The ground-state spin of spins 1 on a triangulated polyhedron with 8 vertices

All 8 sites have spin s = 1. H = Σ J Sᵢ·Sⱼ over 18 bonds:
J = 2 on 1–3, 1–7, 2–3, 2–4, 2–7, 3–4, 3–7, 4–5, 4–8, 5–6, 5–7, 5–8, 6–7, 7–8
J = −1 on 1–2, 2–5, 3–8, 6–8
Without diagonalizing, which total spin from 0 to 8 has the least energy E(S)? M is the total Sᶻ.

Bounds are rounded outwards (lower ones down, upper ones up). Differences and the percentage come from the printed bounds.

Lieb–Mattis fails on the loop 1–3–7–1, with its 3 antiferromagnetic bonds. A best collinear state turns 4, 7 down and frustrates 1–3, 2–3, 5–6, 5–8, for an energy −32 + 2×8 = −16 and |M| = 4.

S(A) sums the spins on the sites A, and a ⊗ b → c gives the sizes of two spins and of their sum. In a coupled state Sᵢ acts as gᵢS(A) (projection theorem), with g = 1 at first. Joining A to B adds the energy K times the product S(A)·S(B), where K = Σ J gᵢgⱼ over the bonds between them:
  Align S(1,2,5) to 3: g = 1/3, inner bonds −2×1×1 = −2.
  Align S(3,6,8) to 3: g = 1/3, inner bonds −2×1×1 = −2.
  Align S(4,7) to 2: g = 1/2.
  S(1,2,5) with S(3,6,8), 3 ⊗ 3 → 3: product (12 − 12 − 12)/2 = −6, K = 4×2×(1/3)×(1/3) = 8/9, energy −16/3; g scales by 1/2 and 1/2.
  S(1,2,3,5,6,8) with S(4,7), 3 ⊗ 2 → 1: product (2 − 12 − 6)/2 = −8, K = 10×2×(1/6)×(1/2) = 5/3, energy −40/3.
So min E ≤ −2×2 − 16/3 − 40/3 = −68/3, with S = 1. A matrix-product state certifies E(1) ≤ −24.23. Any sector with a lower bound above that is out.

Split H − 6.8M into solvable pieces, whose minima add up to a lower bound. M′ is a piece's own M:
  −1.8 S₁·S₂ is least at 1 ⊗ 1 → 2: 1.8×(−1) = −1.8; likewise S₆·S₈
  0.6 S₁·S₃ − 1.2M′ is least at 1 ⊗ 1 → 1: 0.6×(−1) − 1.2×1 = −1.8; likewise S₅·S₆
  −0.2 S₂·S₃ is least at 1 ⊗ 1 → 2: 0.2×(−1) = −0.2; likewise S₅·S₈
  −S₂·S₅ is least at 1 ⊗ 1 → 2: −1; likewise S₃·S₈
  0.3 S₄·S(3,5) is least at 1 ⊗ 2 → 1: 0.3×(−3) = −0.9
  0.3 S₇·S(1,2,6,8) − 1.2M′ is least at 1 ⊗ 4 → 3: 0.3×(−5) − 1.2×3 = −5.1
  0.3 S₇·S(1,2,3,5,6,8) is least at 1 ⊗ 6 → 5: 0.3×(−7) = −2.1
  0.3 S(1,3,7)² − 0.6M′ is least at spin 0: 0.3×0 − 0.6×0 = 0; likewise S(5,6,7)²
  0.7 S(2,3,4)² − 2.8M′ is least at spin 1: 0.7×2 − 2.8×1 = −1.4; likewise S(4,5,8)²
  0.4 S(1,2,3,7)² − 1.6M′ is least at spin 1: 0.4×2 − 1.6×1 = −0.8; likewise S(5,6,7,8)²
  0.3 S(4,7)·S(2,3,8) − 0.6M′ is least at 2 ⊗ 3 → 1: 0.3×(−8) − 0.6×1 = −3; likewise S(4,7)·S(2,5,8)
Bonds in several pieces get their full J: 0.8 − 1.8 = −1 on 1–2; 0.8 + 2×0.6 = 2 on 1–3; 0.8 + 0.6 + 2×0.3 = 2 on 1–7, 3–7; 1.4 + 0.8 − 0.2 = 2 on 2–3; 1.4 + 2×0.3 = 2 on 2–4, 3–4; 0.8 + 4×0.3 = 2 on 2–7 (and bonds equivalent by symmetry). The pieces' fields total 1.6 + 2×1.2 + 0.6 = 4.6 on 1, 6; 2.8 + 1.6 + 1.2 + 2×0.6 = 6.8 on 2, 3, 5, 8; 2×2.8 + 2×0.6 = 6.8 on 4; 2×1.6 + 1.2 + 4×0.6 = 6.8 on 7. The field missing on single spins costs at most 2×2.2×1 = 4.4. Subtract the squares' s(s+1) terms, 18.4. The sum is −2×1.8 − 2×1.8 − 2×0.2 − 2×1 − 0.9 − 5.1 − 2.1 − 2×1.4 − 2×0.8 − 2×3 − 4.4 − 18.4 = −50.9, so at M = S, E(S) ≥ −50.9 + 6.8S. That reaches −24.23 at S ≈ 3.92, and excludes S ≥ 4.

A moment bound minimizes ⟨H⟩ requiring only ⟨O†O⟩ ≥ 0 for spin polynomials O of a given degree (at degree 3, scalars and vectors on connected sites), and that S² acts as S(S+1) in the moments used. Optimality adds two facts about a sector's lowest state: ⟨[H, Sᵢ·Sⱼ×Sₖ]⟩ = 0, and ⟨[O, [H, O]]⟩ ≥ 0 for O = Σ c Sᵢ·Sⱼ. Certified bounds on E(S) (costs are for S = 1), with a dash where one wasn't run:
S | multiplets | degree 1 (16 moments, <0.1 s) ≥ | degree 2 (230, <0.1 s) ≥ | + optimality (230, 0.2 s) ≥ | + degree 3 (1661, 3 s) ≥ | trial ≤
0 | 91 | −34.560 | −24.188 | −24.102 | −23.757 | −23.725
1 | 232 | −36.732 | −24.995 | −24.871 | −24.281 | −24.230
2 | 280 | −37.244 | −24.569 | −24.448 | −24.053 | −24.026
3 | 238 | −36.737 | −22.941 | – | – | –
At S = 0 the degree 3 minimization didn't converge, so that bound holds but may be needlessly low.
The spins not listed are already excluded.

Degree 1 removes none; degree 2 removes S = 0 and 3; optimality removes none; degree 3 removes S = 2. E(1) is enclosed to 0.051 (0.21% of 24.23). So the ground state has S = 1, and not the collinear 4. The lowest level of another spin lies between −24.053 + 24.23 = 0.177 and −24.026 + 24.281 = 0.255 higher.

Uncertified mean ⟨Sᶻᵢ⟩ at M = S = 1 in the last relaxation (trial state in brackets): 0.36 (0.35) on {1,6}, 0.45 (0.45) on {2,8}, 0.15 (0.17) on {3,5}, −0.44 (−0.45) on {4}, −0.49 (−0.50) on {7}. Over all sites they add up to M, apart from rounding.